Density-matrix conditions for a C₁₀H₆ hydrocarbon with two squares and one hexagon in the Hubbard model

The molecule is C₁₀H₆, with the SMILES C1=CC=C2C3=C(C=C3)C2=C1. Its 10 carbons, numbered in that order, have one π orbital each, and the 12 bonds are 1–2–…–8, 9–10, 1–10, 4–9, 5–8 and 6–9. The Hamiltonian is H = −t Σ hᵢⱼ + U Σ nᵢ↑nᵢ↓, where hᵢⱼ = Σσ (c†ᵢσ cⱼσ + h.c.) hops along a bond. Here t = 1 and U = 2, so energies are in units of t.

We bound E₀, the lowest energy of this finite lattice model with 10 π electrons and any spin, by minimizing ⟨H⟩ under conditions that every two-electron density matrix obeys. The dual solutions are verified in interval arithmetic.

Bounds are rounded outwards (lower ones down, upper ones up, after a tiny safety margin that can shift even round values). Gaps, gains and their percentages come from the printed numbers.

The Hückel levels are ±2.576, ±1.747, ±1.127, ±1 and ±0.197, so 10 free electrons close a shell below a gap of 0.394. The best determinant found, which breaks spin symmetry with |n↑ − n↓| up to 0.53, gives E₀ ≤ −8.4781 and a Lanczos vector of spin 0 over 63,504 determinants gives E₀ ≤ −9.0872, a correlation energy of 0.6091.

Averaged over spin rotations and the symmetry (1↔2, 3↔10, 4↔9, 5↔6, 7↔8), the one- and two-electron density matrices have 1355 distinct entries, which fix ⟨H⟩ and are tied by ⟨Σnᵢ⟩ = 10 and ⟨c†c(Σnᵢ − 10)⟩ = 0. Condition D asks for ⟨A†A⟩ ≥ 0 for every combination A of products cc, which gives blocks of 55 singlet and 45 triplet pairs. Alone, it lets all 45 electron pairs take the ground state of two electrons with the one-body terms divided by 9. That energy is at least −0.5159 for a singlet and −0.4805 for a triplet, so E₀ ≥ 45×(−0.5159) = −23.2155. This puts 8.94 electrons in one orbital.

Q does the same for c†c†, and G for c†c less a constant, with 100 charge and 100 spin operators. T1 and T2 ask for ⟨A†A + AA†⟩ ≥ 0 with A made of ccc or of c†cc, in which three-electron terms cancel. Here their terms lie on at most two atoms or on one of the 18 connected triples. Symmetry splits the blocks further.

conditions | largest block | seconds | E₀ ≥ | gap/correlation energy
DQ | 30 | 2.7 | −10.491 | 230%
DG | 50 | 8.2 | −9.314 | 37%
DQG | 50 | 9.1 | −9.2707 | 30%
DQG + T1 | 63 | 12 | −9.2276 | 23%
DQG + T2 terms within a bond | 50 | 10 | −9.2707 | 30%
DQG + T2 terms on any two atoms | 140 | 14 | −9.2351 | 24%
DQG + T1 + T2 | 194 | 32 | −9.1727 | 14%

The optima found violate the missing conditions by these lowest eigenvalues, for A with a unit vector of coefficients over distinct products of spin orbitals.

optimum | Q (singlet, triplet) | G (charge, spin) | T1 (spin ½, 3/2) | T2 (spin ½, 3/2)
D | −3.7, −3.7 | −7.5, −36 | −3.4, −2.6 | −20, −19
DQ | imposed | −0.42, −0.40 | −0.079, −0.033 | −0.41, −0.31
DG | −0.042, −0.0088 | imposed | −0.024, −0.0070 | −0.030, −0.011
DQG | imposed | imposed | −0.0076, −0.0044 | −0.012, −0.010
DQG + T1 | imposed | imposed | imposed | −0.0076, −0.0078

A most violated T2 operator at the DQG optimum has 16%, 75% and 9% of its weight on one, two and three atoms. Of the 0.0980 that T1 and T2 gain together, T1 alone brings 44% and T2 within bonds 0%. Taking one block out of DQG lowers its unrounded bound by 0.218 for G's spin block, 0.090 for G's charge block, 0.031 for D's singlets, 0.031 for Q's singlets, 0.002 for D's triplets and 0.002 for Q's triplets. Some of the uncertified optimal moments compare with the symmetry-averaged trial state's as follows.

moment | DQ | DQG | all five | trial state
⟨n₁↑n₁↓⟩ | 0.091 | 0.164 | 0.172 | 0.178
⟨n₃↑n₃↓⟩ | 0.091 | 0.161 | 0.169 | 0.176
⟨n₄↑n₄↓⟩ | 0.097 | 0.167 | 0.181 | 0.190
⟨n₅↑n₅↓⟩ | 0.085 | 0.140 | 0.150 | 0.157
⟨n₇↑n₇↓⟩ | 0.088 | 0.141 | 0.148 | 0.155
⟨h₁₂⟩ | 1.064 | 1.133 | 1.134 | 1.121
⟨h₁,₁₀⟩ | 1.356 | 1.308 | 1.319 | 1.353
⟨h₃₄⟩ | 1.010 | 1.076 | 1.078 | 1.066
⟨h₄₅⟩ | 1.035 | 0.978 | 0.993 | 0.998
⟨h₄₉⟩ | 0.834 | 0.871 | 0.892 | 0.899
⟨S₁·S₂⟩ | −0.391 | −0.223 | −0.211 | −0.194
⟨S₁·S₁₀⟩ | −0.623 | −0.287 | −0.282 | −0.285
⟨S₃·S₄⟩ | −0.348 | −0.195 | −0.186 | −0.172
⟨S₄·S₅⟩ | −0.382 | −0.177 | −0.178 | −0.171
natural occupation 4 | 1.925 | 1.912 | 1.919 | 1.924
natural occupation 5 | 1.834 | 1.593 | 1.627 | 1.695
natural occupation 6 | 0.166 | 0.407 | 0.373 | 0.305
natural occupation 7 | 0.074 | 0.088 | 0.082 | 0.076

As U varies, the first three rungs give these lower bounds.

U | best determinant | trial spin | E₀ ≤ | DQ | DG | DQG | last gap/correlation energy
−4 | −25.335 | 0 | −26.362 | −180.001 | −26.941 | −26.854 | 48%
1 | −10.795 | 0 | −10.994 | −11.563 | −11.055 | −11.041 | 24%
2 | −8.4781 | 0 | −9.0872 | −10.491 | −9.314 | −9.2707 | 30%
4 | −5.335 | 0 | −6.362 | −9.066 | −6.932 | −6.858 | 48%
8 | −2.903 | 0 | −3.726 | −7.360 | −4.460 | −4.393 | 81%
16 | −1.487 | 0 | −1.977 | −5.543 | −2.553 | −2.514 | 110%